Ground-state bootstrap of a loop of three Josephson junctions

Superconducting islands 1 and 2 and the ground, 0, are joined by the junctions 1–0, 1–2 and 2–0 (area 2). A junction of the default area, 1, has capacitance C and Josephson energy 6, in units of e²/2C. A further capacitance 0.5C joins 1–2. H = 4nᵀc⁻¹n + V, where c is the capacitance matrix in units of C, nⱼ = −i ∂/∂φⱼ counts Cooper pairs, with no cut-off, and
  V = −6 cos φ₁ − 12 cos φ₂ − 6 cos(φ₁ − φ₂).
Bound the ground energy E₀ on both sides.

Bounds, including derived ones, are rounded outwards (lower ones down, upper ones up). Gaps and growth factors come from the printed numbers.

Here c = [2.5, −1.5; −1.5, 3.5], so the charging energy is (28n₁² + 24n₁n₂ + 20n₂²)/13. The ground state is invariant under (φ₁, φ₂) → (−φ₁, −φ₂). For an angle θ, write i[H, θ] = 2κm with [θ, m] = i, and V′ = i[m, V]. The stationarity of m sin tθ is the recursion 2κt⟨m cos tθ m⟩ = ⟨V′ sin tθ⟩ − ½κt³⟨cos tθ⟩. For instance, at t = 1:
  θ = φ₁: κ = 28/13, m = (7n₁ + 3n₂)/7, V′ = (42 sin φ₁ + 36 sin φ₂ + 24 sin(φ₁ − φ₂))/7
    ⟨m cos θ m⟩ = (273 − 98⟨cos φ₁⟩ + 156⟨cos φ₂⟩ − 273⟨cos 2φ₁⟩ − 234⟨cos(φ₁ + φ₂)⟩ + 234⟨cos(φ₁ − φ₂)⟩ − 156⟨cos(2φ₁ − φ₂)⟩)/392
  θ = φ₁ − φ₂: κ = 24/13, m = (2n₁ − n₂)/3, V′ = 4 sin φ₁ − 4 sin φ₂ + 6 sin(φ₁ − φ₂)
    ⟨m cos θ m⟩ = (39 + 26⟨cos φ₁⟩ + 26⟨cos φ₂⟩ − 12⟨cos(φ₁ − φ₂)⟩ − 26⟨cos(2φ₁ − φ₂)⟩ − 26⟨cos(φ₁ − 2φ₂)⟩ − 39⟨cos(2φ₁ − 2φ₂)⟩)/48
  θ = φ₂: κ = 20/13, m = 0.6n₁ + n₂, V′ = 3.6 sin φ₁ + 12 sin φ₂ − 2.4 sin(φ₁ − φ₂)
    ⟨m cos θ m⟩ = 1.95 + 0.39⟨cos φ₁⟩ − 0.25⟨cos φ₂⟩ − 0.585⟨cos(φ₁ + φ₂)⟩ + 0.585⟨cos(φ₁ − φ₂)⟩ − 1.95⟨cos 2φ₂⟩ − 0.39⟨cos(φ₁ − 2φ₂)⟩

For a real periodic F, H is the local energy ε = (H exp F)/exp F plus a positive form in the operators ∂ⱼ − ∂ⱼF. Take
  F = 0.8 cos φ₁ + 1.7 cos φ₂ + cos(φ₁ − φ₂)
  ∂₁F = −0.8 sin φ₁ − sin(φ₁ − φ₂)
  ∂₂F = −1.7 sin φ₂ + sin(φ₁ − φ₂)
  ε = (−2493 − 3460 cos φ₁ − 6740 cos φ₂ + 448 cos 2φ₁ + 816 cos(φ₁ + φ₂) − 3516 cos(φ₁ − φ₂) + 1445 cos 2φ₂ + 640 cos(2φ₁ − φ₂) + 680 cos(φ₁ − 2φ₂) + 600 cos(2φ₁ − 2φ₂))/650
A sum of squares proves ε ≥ −18.13, so E₀ ≥ −18.13. With more harmonics,
  F = 0.89 cos φ₁ + 2.37 cos φ₂ − 0.09 cos(φ₁ + φ₂) + 1.09 cos(φ₁ − φ₂) − 0.08 cos 2φ₂ − 0.09 cos(φ₁ − 2φ₂)
  ε = (−411531 − 336620 cos φ₁ − 550972 cos φ₂ + 51523 cos 2φ₁ + 101134 cos(φ₁ + φ₂) − 358200 cos(φ₁ − φ₂) + 254371 cos 2φ₂ − 16020 cos(2φ₁ + φ₂) + 76636 cos(2φ₁ − φ₂) − 42672 cos(φ₁ + 2φ₂) + 84876 cos(φ₁ − 2φ₂) − 36948 cos 3φ₂ + 1458 cos(2φ₁ + 2φ₂) + 69684 cos(2φ₁ − 2φ₂) + 2304 cos(φ₁ + 3φ₂) − 36838 cos(φ₁ − 3φ₂) + 1280 cos 4φ₂ − 15696 cos(2φ₁ − 3φ₂) + 2016 cos(φ₁ − 4φ₂) + 1215 cos(2φ₁ − 4φ₂))/65000
Now ε ≥ −18.01, so E₀ ≥ −18.01.

At level L, an operator O combines products of up to L of V's exponentials, and of up to L − 1 with one nⱼ. Every state has ⟨O†O⟩ ≥ 0, and the ground state is stationary and has ⟨O†[H, O]⟩ ≥ 0 too. The least and greatest ⟨H⟩ that they allow bound E₀, by exactly checked semidefinite duals. The gap is from the lower bound to the best trial energy, relative to the zero-point energy, E₀ − min V ≈ 6.27.

L | operators | lower, from ⟨O†O⟩ alone | lower | upper | gap | seconds
1 | 9 | −18.10 | −18.06 | none | 0.052 | 0.07
2 | 33 | −17.7422 | −17.7343 | −16.88 | 3.3×10⁻⁴ | 0.3
3 | 75 | −17.73305 | −17.732263 | −17.718 | 8.1×10⁻⁶ | 4

Trial states give E₀ ≤ −17.01 (a product state) and E₀ ≤ −17.732212 (all |nⱼ| ≤ 15). With constraints left out at level 2:

restriction | lower | distance from the best trial energy grows by
no exponential multiplies an nⱼ | −17.782 | ×24
only multiples of one term's angle | −17.7349 | ×1.3
no product of two exponentials | −17.748 | ×7.6
no new operator uses φ₁ | −17.7356 | ×1.6
no new operator uses φ₂ | −17.7382 | ×2.9

The constraints bound other means too. The last two columns are uncertified.

mean of | certified at level 2, with ⟨H⟩ ≤ the trial energy | an optimum of ⟨O†O⟩ ≥ 0 at level 1 | product state
cos φ₁ | [0.83674, 0.83726] | 0.84 | 0.85
cos(φ₁ − φ₂) | [0.84777, 0.84829] | 0.85 | 0.76
cos φ₂ | [0.88606, 0.88631] | 0.89 | 0.89
n₁² | [0.8850, 0.8881] | 0.77 | 0.74
n₁n₂ | [−0.4926, −0.4905] | −0.43 | 0 within 10⁻⁴
n₂² | [1.3057, 1.3080] | 1.16 | 1.11

O = −0.5 sin φ₁ + 0.4 sin φ₂ − sin(φ₁ − φ₂) has zero mean, ⟨O[H, O]⟩ ≤ 2.996 and ⟨O²⟩ ≥ 0.517, so E₁ − E₀ ≤ 5.795 (diagonalization gives 5.582). With a flux phase of π/2 on junction 1–2 instead, level 2 and a trial state put E₀ in [−15.3149, −15.3132], higher by at least 2.41. With a flux phase of π on junction 1–2 instead, level 2 and a trial state put E₀ in [−9.7672, −9.7630], higher by at least 7.96. The harmonic approximation min V + ½Σω, with min V ≈ −24 and ω ≈ 6.08, 6.93, gives −17.495, which is provably too high.